Bazley against Temple for masses 1, 1 and 200 and charges −2, −1 and 10

In the 3D continuum (ħ = 1), three particles with masses 1, 1 and 200 and charges −2, −1 and 10 have
H = p₁²/2 + p₂²/2 + p₃²/400 + 2/r₁₂ − 20/r₁₃ − 10/r₂₃.
E is the bottom of the spectrum at zero total momentum, with no exchange symmetry imposed.

Final and intermediate bounds are rounded outwards (lower ones down, upper ones up), with the masses around a fixed centre rounded up. Gaps come from the printed bounds.

1. Bazley's projection. Since p₃² = (p₁ + p₂)² = p₁²/2 − p₂² + 2((1/2)p₁ + p₂)², the kinetic energy is at least that of masses 0.998 and 1.01 around a fixed centre. Without 2/r₁₂ the ground state is exp(−19.96r₁₃ − 10.1r₂₃), at −199.6 − 101/2 = −250.1, and the next level is 303/8 higher. That alone gives E ≥ −250.1. The bare ground state has ⟨r₁₂⟩ = 3/39.92 + 3/20.2 − (3·19.96² + 7·19.96·10.1 + 3·10.1²)/(2·30.06³) ≤ 0.1701, so by Cauchy–Schwarz 2/r₁₂ is at least 2/0.1701 times its projector. That lifts this one state and leaves the next level where it is.
E ≥ −250.1 + min(2/0.1701, 303/8) ≥ −238.35. It also shows that H's second level is at least −212.23.

2. Unscreened exponents. For ψ = exp(−19.9r₁₃ − 9.95r₂₃),
Hψ/ψ = −248.74378125 − 0.0005/r₁₃ − 0.00025/r₂₃ + 2/r₁₂ − 0.990025·cos θ, with θ the angle at 3.
1/r₁₃ has mean and standard deviation 19.9, and 1/r₂₃ has 9.95; cos θ has mean 0 and variance 1/3. These are independent. Particle 2's cloud has the potential 1/r − (9.95 + 1/r)e^(−19.9r), and ⟨1/r₁₂²⟩ = ∫k dk/((1 + k²/1584.04)(1 + k²/396.01))².
⟨1/r₁₂⟩ = 19.9·9.95·(19.9² + 3·19.9·9.95 + 9.95²)/29.85³ ≈ 8.10741
⟨1/r₁₂²⟩ = 2·198.005²·495.0125/297.0075² − 8·198.005⁴·ln(19.9/9.95)/297.0075³ ≈ 114.686, so Var(1/r₁₂) ≈ 48.956
⟨1/(r₁₂r₁₃)⟩ = 19.9²·9.95·39.8/29.85² ≈ 176.004, so their covariance is about 14.667
⟨1/(r₁₂r₂₃)⟩ = 9.95²·19.9·49.75/29.85² ≈ 110.003, so their covariance is about 29.334
⟨cos θ/r₁₂⟩ = 198.005²/29.85³ ≈ 1.4741
H's mean is −248.74378125 − 0.0005·19.9 − 0.00025·9.95 + 2·8.10741, between −232.55 and −232.54, so E ≤ −232.54. Its variance, about (0.0005·19.9)² + (0.00025·9.95)² + 0.990025²/3 + 4·48.956 − 0.002·14.667 − 0.001·29.334 − 3.9601·1.4741, is at most 190.3.
Temple's inequality, mean − variance/(second level − mean), gives E ≥ −232.55 − 190.3/(232.54 − 212.23) ≥ −241.92.

3. Screened exponents. For ψ = exp(−19.7r₁₃ − 8.7r₂₃),
Hψ/ψ = −233.04945 − 0.2015/r₁₃ − 1.2565/r₂₃ + 2/r₁₂ − 0.85695·cos θ.
1/r₁₃ has mean and standard deviation 19.7, and 1/r₂₃ has 8.7.
⟨1/r₁₂⟩ = 19.7·8.7·(19.7² + 3·19.7·8.7 + 8.7²)/28.4³ ≈ 7.317237
⟨1/r₁₂²⟩ = 2·171.39²·463.78/312.4² − 8·171.39⁴·ln(19.7/8.7)/312.4³ ≈ 94.13898, so Var(1/r₁₂) ≈ 40.597
⟨1/(r₁₂r₁₃)⟩ = 19.7²·8.7·37.1/28.4² ≈ 155.3063, so their covariance is about 11.157
⟨1/(r₁₂r₂₃)⟩ = 8.7²·19.7·48.1/28.4² ≈ 88.92280, so their covariance is about 25.263
⟨cos θ/r₁₂⟩ = 171.39²/28.4³ ≈ 1.2824
H's mean is −233.04945 − 0.2015·19.7 − 1.2565·8.7 + 2·7.317237, between −233.32 and −233.31, so E ≤ −233.31. Its variance, about (0.2015·19.7)² + (1.2565·8.7)² + 0.85695²/3 + 4·40.597 − 0.806·11.157 − 5.026·25.263 − 3.4278·1.2824, is at most 157.6.
Temple's inequality gives E ≥ −233.32 − 157.6/(233.31 − 212.23) ≥ −240.80.

4. Retuned exponents, aimed at Temple's bound. For ψ = exp(−19.84r₁₃ − 9.2r₂₃),
Hψ/ψ = −240.328464 − 0.0608/r₁₃ − 0.754/r₂₃ + 2/r₁₂ − 0.91264·cos θ.
1/r₁₃ has mean and standard deviation 19.84, and 1/r₂₃ has 9.2.
⟨1/r₁₂⟩ = 19.84·9.2·(19.84² + 3·19.84·9.2 + 9.2²)/29.04³ ≈ 7.645807
⟨1/r₁₂²⟩ = 2·182.528²·478.2656/308.9856² − 8·182.528⁴·ln(19.84/9.2)/308.9856³ ≈ 102.4647, so Var(1/r₁₂) ≈ 44.006
⟨1/(r₁₂r₁₃)⟩ = 19.84²·9.2·38.24/29.04² ≈ 164.2086, so their covariance is about 12.516
⟨1/(r₁₂r₂₃)⟩ = 9.2²·19.84·48.88/29.04² ≈ 97.33192, so their covariance is about 26.990
⟨cos θ/r₁₂⟩ = 182.528²/29.04³ ≈ 1.3604
H's mean is −240.328464 − 0.0608·19.84 − 0.754·9.2 + 2·7.645807, between −233.18 and −233.17, so E ≤ −233.17. Its variance, about (0.0608·19.84)² + (0.754·9.2)² + 0.91264²/3 + 4·44.006 − 0.2432·12.516 − 3.016·26.990 − 3.65056·1.3604, is at most 136.5.
Temple's inequality gives E ≥ −233.18 − 136.5/(233.17 − 212.23) ≥ −239.70.

Result: −238.35 ≤ E ≤ −233.31. Relative to the trial state's total binding, 233.31, the gaps are 7.2% (no repulsion), 2.2% (Bazley), 3.7% (Temple, unscreened exponents), 3.2% (Temple, screened exponents) and 2.7% (Temple, retuned exponents). A large basis gives −233.46 (uncertified), 4.89 above the lower bound and 0.15 below the upper. By Eckart's inequality, the ground state's weight in exp(−19.7r₁₃ − 8.7r₂₃) is at least (233.31 − 212.23)/(238.35 − 212.23) ≥ 0.80.

Second case. Three particles with masses 1, 1 and 200 and charges −3/4, −1 and 10 have
H = p₁²/2 + p₂²/2 + p₃²/400 + 3/(4r₁₂) − 15/(2r₁₃) − 10/r₂₃.

1. Bazley's projection. Dropping p₃²/400 leaves the masses 1 and 1 around a fixed centre. Without 3/(4r₁₂) the ground state is exp(−15r₁₃/2 − 10r₂₃), at −225/8 − 50 = −625/8, and the next level is 675/32 higher. That alone gives E ≥ −78.125. The bare ground state has ⟨r₁₂⟩ = 3/15 + 3/20 − (3·(15/2)² + 7·(15/2)·10 + 3·10²)/(2·(35/2)³) ≤ 0.2573, so by Cauchy–Schwarz 3/(4r₁₂) is at least (3/4)/0.2573 times its projector.
E ≥ −625/8 + min((3/4)/0.2573, 675/32) ≥ −75.211. It also shows that H's second level is at least −57.032.

2. Unscreened exponents. For ψ = exp(−7.46r₁₃ − 9.95r₂₃),
Hψ/ψ = −77.71368525 − 0.0027/r₁₃ − 0.00025/r₂₃ + 3/(4r₁₂) − 0.371135·cos θ, with θ the angle at 3.
1/r₁₃ has mean and standard deviation 7.46, and 1/r₂₃ has 9.95; cos θ has mean 0 and variance 1/3. These are independent. Particle 2's cloud has the potential 1/r − (9.95 + 1/r)e^(−19.9r), and ⟨1/r₁₂²⟩ = ∫k dk/((1 + k²/222.6064)(1 + k²/396.01))².
⟨1/r₁₂⟩ = 7.46·9.95·(7.46² + 3·7.46·9.95 + 9.95²)/17.41³ ≈ 5.307534
⟨1/r₁₂²⟩ = 2·74.227²·154.6541/43.3509² − 8·74.227⁴·ln(9.95/7.46)/43.3509³ ≈ 48.27357, so Var(1/r₁₂) ≈ 20.104
⟨1/(r₁₂r₁₃)⟩ = 7.46²·9.95·27.36/17.41² ≈ 49.98265, so their covariance is about 10.388
⟨1/(r₁₂r₂₃)⟩ = 9.95²·7.46·24.87/17.41² ≈ 60.59869, so their covariance is about 7.7887
⟨cos θ/r₁₂⟩ = 74.227²/17.41³ ≈ 1.0441
H's mean is −77.71368525 − 0.0027·7.46 − 0.00025·9.95 + (3/4)·5.307534, between −73.756 and −73.755, so E ≤ −73.755. Its variance, about (0.0027·7.46)² + (0.00025·9.95)² + 0.371135²/3 + (9/16)·20.104 − 0.00405·10.388 − 0.000375·7.7887 − 0.5567025·1.0441, is at most 10.73.
Temple's inequality, mean − variance/(second level − mean), gives E ≥ −73.756 − 10.73/(73.755 − 57.032) ≥ −74.398.

3. Screened exponents. For ψ = exp(−7.1r₁₃ − 9.8r₂₃),
Hψ/ψ = −73.591125 − 0.3645/r₁₃ − 0.151/r₂₃ + 3/(4r₁₂) − 0.3479·cos θ.
1/r₁₃ has mean and standard deviation 7.1, and 1/r₂₃ has 9.8.
⟨1/r₁₂⟩ = 7.1·9.8·(7.1² + 3·7.1·9.8 + 9.8²)/16.9³ ≈ 5.120178
⟨1/r₁₂²⟩ = 2·69.58²·146.45/45.63² − 8·69.58⁴·ln(9.8/7.1)/45.63³ ≈ 44.97108, so Var(1/r₁₂) ≈ 18.755
⟨1/(r₁₂r₁₃)⟩ = 7.1²·9.8·26.7/16.9² ≈ 46.18284, so their covariance is about 9.8296
⟨1/(r₁₂r₂₃)⟩ = 9.8²·7.1·24/16.9² ≈ 57.29917, so their covariance is about 7.1214
⟨cos θ/r₁₂⟩ = 69.58²/16.9³ ≈ 1.0030
H's mean is −73.591125 − 0.3645·7.1 − 0.151·9.8 + (3/4)·5.120178, between −73.819 and −73.818, so E ≤ −73.818. Its variance, about (0.3645·7.1)² + (0.151·9.8)² + 0.3479²/3 + (9/16)·18.755 − 0.54675·9.8296 − 0.2265·7.1214 − 0.52185·1.0030, is at most 11.97.
Temple's inequality gives E ≥ −73.819 − 11.97/(73.818 − 57.032) ≥ −74.533.

4. Retuned exponents, aimed at Temple's bound. For ψ = exp(−7.3r₁₃ − 9.9r₂₃),
Hψ/ψ = −76.02825 − 0.1635/r₁₃ − 0.0505/r₂₃ + 3/(4r₁₂) − 0.36135·cos θ.
1/r₁₃ has mean and standard deviation 7.3, and 1/r₂₃ has 9.9.
⟨1/r₁₂⟩ = 7.3·9.9·(7.3² + 3·7.3·9.9 + 9.9²)/17.2³ ≈ 5.228178
⟨1/r₁₂²⟩ = 2·72.27²·151.3/44.72² − 8·72.27⁴·ln(9.9/7.3)/44.72³ ≈ 46.86322, so Var(1/r₁₂) ≈ 19.5294
⟨1/(r₁₂r₁₃)⟩ = 7.3²·9.9·27.1/17.2² ≈ 48.32739, so their covariance is about 10.1617
⟨1/(r₁₂r₂₃)⟩ = 9.9²·7.3·24.5/17.2² ≈ 59.25192, so their covariance is about 7.49296
⟨cos θ/r₁₂⟩ = 72.27²/17.2³ ≈ 1.02643
H's mean is −76.02825 − 0.1635·7.3 − 0.0505·9.9 + (3/4)·5.228178, between −73.801 and −73.800, so E ≤ −73.800. Its variance, about (0.1635·7.3)² + (0.0505·9.9)² + 0.36135²/3 + (9/16)·19.5294 − 0.24525·10.1617 − 0.07575·7.49296 − 0.542025·1.02643, is at most 9.088.
Temple's inequality gives E ≥ −73.801 − 9.088/(73.800 − 57.032) ≥ −74.343.

Result: −74.343 ≤ E ≤ −73.818. Relative to the trial state's total binding, 73.818, the gaps are 5.8% (no repulsion), 1.9% (Bazley), 0.79% (Temple, unscreened exponents), 0.97% (Temple, screened exponents) and 0.71% (Temple, retuned exponents). A large basis gives −73.847 (uncertified). By Eckart's inequality, the ground state's weight in exp(−7.1r₁₃ − 9.8r₂₃) is at least (73.818 − 57.032)/(74.343 − 57.032) ≥ 0.969.